Weighted clusters for the SU(3) Heisenberg model on the deltoidal trihexagonal lattice, J = (1, 1)

SU(3) spins, each with three colours, sit on the infinite deltoidal trihexagonal lattice (the dual of the tiling 3.4.6.4). Its 2D cell has six sites (A, B1 to B3, C1, C2), and B1(−1,1) is B1 shifted by (−1,1) cells. Each cell's twelve bonds form two symmetry classes:
class 1, J₁ = 1: A–B1, A–B1(−1,1), A–B2, A–B2(−1,0), A–B3, A–B3(0,1) (making a connected net)
class 2, J₂ = 1: B1–C1, B1–C2, B2–C1(0,1), B2–C2, B3–C1, B3–C2(−1,0) (making a connected net)
H = Σ J Pᵢⱼ counts each bond once. Pᵢⱼ swaps two sites' colours. Bound the ground-state energy per site, e.

Bounds are rounded outwards (lower ones down, upper ones up), and a tiny safety margin can shift even round values. Unless stated otherwise, gaps and percentages come from the printed numbers.

Let p₁, p₂ be the means of ⟨P⟩ over each class. Then e = p₁ + p₂. The contents of Young diagrams with at most three rows show 2p₁ + 2p₂ ≥ −2 on a four-arm star (B1, A, C1, C2, A(1,−1)). Multiplying by 0.5 gives e ≥ −1.0000.

Any state bounds e from above. These repeat a unit along the given cell vectors, perhaps with commuting or disjoint gates on top, so that interval arithmetic can evaluate them on the infinite lattice.
optimized unit | repeated by | e ≤
six unentangled spins | (1,0) (0,1) | 10⁻⁶
one 10-site and one 8-site cluster | (1,0) (1,−3) | −0.4256
one 10-site and one 8-site cluster joined by six 3-site gates | (1,0) (1,−3) | −0.5104

For Anderson's cluster bound, spread one cell's total couplings, 6 for p₁ and 6 for p₂, over the matching terms in a cluster, to make an operator W. Averaged over its symmetry copies, ⟨W⟩ = 6e in the ground state, so e ≥ λ/6 for its lowest eigenvalue λ. The weights can be tuned, and other terms added with weights that cancel over equivalent places, since neither changes that average. These are five of 38 clusters tried with tuned weights, each the best trade-off of bound and simplicity in its size range, except IV, picked as a weaker contrast:
I, B1 with its four neighbours: B1, C1, C2, A, A(1,−1)
II, C1 with its three neighbours and four further sites: C1, B1, B3, B2(0,−1), A(0,−1), C2, A, A(1,−1)
III, C1 with its three neighbours and five further sites: C1, B1, B3, B2(0,−1), A(0,−1), A, A(1,−1), C2(−1,0), C2(0,−1)
IV, a class-1 hexagon with three of its 16 neighbours: A, B1, A(1,−1), B2(0,−1), A(0,−1), B3, C2, C2(−1,0), C2(0,−1)
V, B1 with its four neighbours and six further sites: B1, C1, C2, A, A(1,−1), B2, B3, B2(0,−1), B3(1,0), A(1,0), A(0,−1)

The table has certified lower bounds on e, with the number of free weights in brackets. The gap is from a row's best bound to the best trial state's energy, relative to 1.1771, that state's depth below the infinite-temperature energy 2/3.
cluster | sites | bonds by class | equal weights | tuned weights | added pair terms | added three-site terms | gap | seconds
I | 5 | 2+2 | −1.0001 | none free | none free | none free | 42% | <0.1
II | 8 | 6+4 | −0.9828 | −0.8816 (4) | −0.8509 (9) | −0.8393 (22) | 28% | 0.9
III | 9 | 6+5 | −1.0481 | −0.8691 (4) | −0.8351 (11) | −0.8300 (32) | 27% | 2
IV | 9 | 6+3 | −1.4550 | none free | none free | none free | 80% | <0.1
V | 11 | 10+6 | −0.8955 | −0.8187 (3) | −0.8056 (7) | not run | 25% | 7
On V, tuned weights close 20% of the gap from −0.8955 and added pair terms 3.4%. The 8 sites of II beat the 9 of IV by 0.6157.

Number the sites of V from 1 to 11. Each row's terms share its weight evenly.
for | terms | equal weight | mean in a ground state of that W | tuned weight
p₁ | 1–4, 1–5 | 1.2 | 0.269 | 2.23
p₁ | 4–6, 4–7, 5–8, 5–9 | 2.4 | −0.684 | 1.92
p₁ | 6–10, 7–11, 8–11, 9–10 | 2.4 | −0.455 | 1.85
p₂ | 1–2, 1–3 | 2 | −0.706 | 2.53
p₂ | 2–7, 2–8, 3–6, 3–9 | 4 | −0.388 | 3.47
Equal weights let p₁ be −0.684 on 4–6 but 0.269 on the equivalent 1–4. Tuning gives these two terms the weights 0.48 and 1.1, and both means become −0.374 in a mixture of the tuned W's lowest states. For the Young diagrams [4,4,3], [5,3,3], [5,4,2], [5,5,1], [6,3,2], W's lowest levels are −4.9140, −4.8765, −4.6763, −4.3712, −4.0466, and no other sector goes below the least of them. With these rounded weights, interval Cholesky factorization proves W ≥ −4.9140, so e ≥ −0.8190. The table's −0.8187 comes from a separate certificate, with the weights tuned to seven decimals.

That optimum still tells apart operators that the lattice makes equivalent. Added terms equalize the sets (a), (b) and (c) in turn, each the best of up to four tried, using three of the four further free weights.
set | added terms | mean just before its turn | weight
(a) | P on 1–6, 1–7, 1–8, 1–9 | 0.413 | 0.23
(a) | P on 6–9, 7–8 | −0.079 | −0.23
(b) | P on 1–10, 1–11 | 0.387 | 0.17
(b) | P on 4–8, 4–9, 5–6, 5–7 | 0.317 | −0.17
(c) | P on 2–4, 2–5, 3–4, 3–5 | 0.438 | −0.13
(c) | P on 2–11, 3–10 | 0.537 | 0.13
The five earlier weights are now 2.58, 2.05, 1.37, 2.59, 3.41. With this rounding, W ≥ −4.8373, so e ≥ −0.8063, a gain of 0.0127. With unrounded weights, the three steps bring 88%, 4% and 8% of the gain. The table's −0.8056 comes from a separate certificate, with all seven free weights tuned to seven decimals.

The best lower bound is the table's entry for V with added pair terms, whose certificate isn't printed. So −0.8056 ≤ e ≤ −0.5104, which is 0.5104 to 0.8056 below the unentangled state's 0.
uncertified mean | optimum of cluster V | best trial state | difference × coefficient in e
p₁ | −0.3857 | −0.1429 | 0.2428
p₂ | −0.4199 | −0.3675 | 0.0524
The last column adds up to 0.2952, which is cluster V's gap.

Retuning cluster III, without added terms, at other values of J₂ gives these bounds, beside its uncertified means:
J₂ | e ≥ | p₁ | p₂
0.25 | −0.7048 | −0.74 | 0.16
0.5 | −0.7013 | −0.63 | −0.15
0.75 | −0.7682 | −0.50 | −0.36
1.25 | −0.9842 | −0.39 | −0.48
1.5 | −1.1071 | −0.35 | −0.50
2 | −1.3721 | −0.27 | −0.55
Used as a trial state at another J₂, the original ground state has energy e + (p₂)(J₂ − 1), which can't be below that row's bound. Since e ≤ −0.5104, J₂ = 2 gives p₂ ≥ (−1.3721 + 0.5104)/1 ≥ −0.862 and J₂ = 0.25 gives p₂ ≤ (−0.7048 + 0.5104)/(−0.75) ≤ 0.260.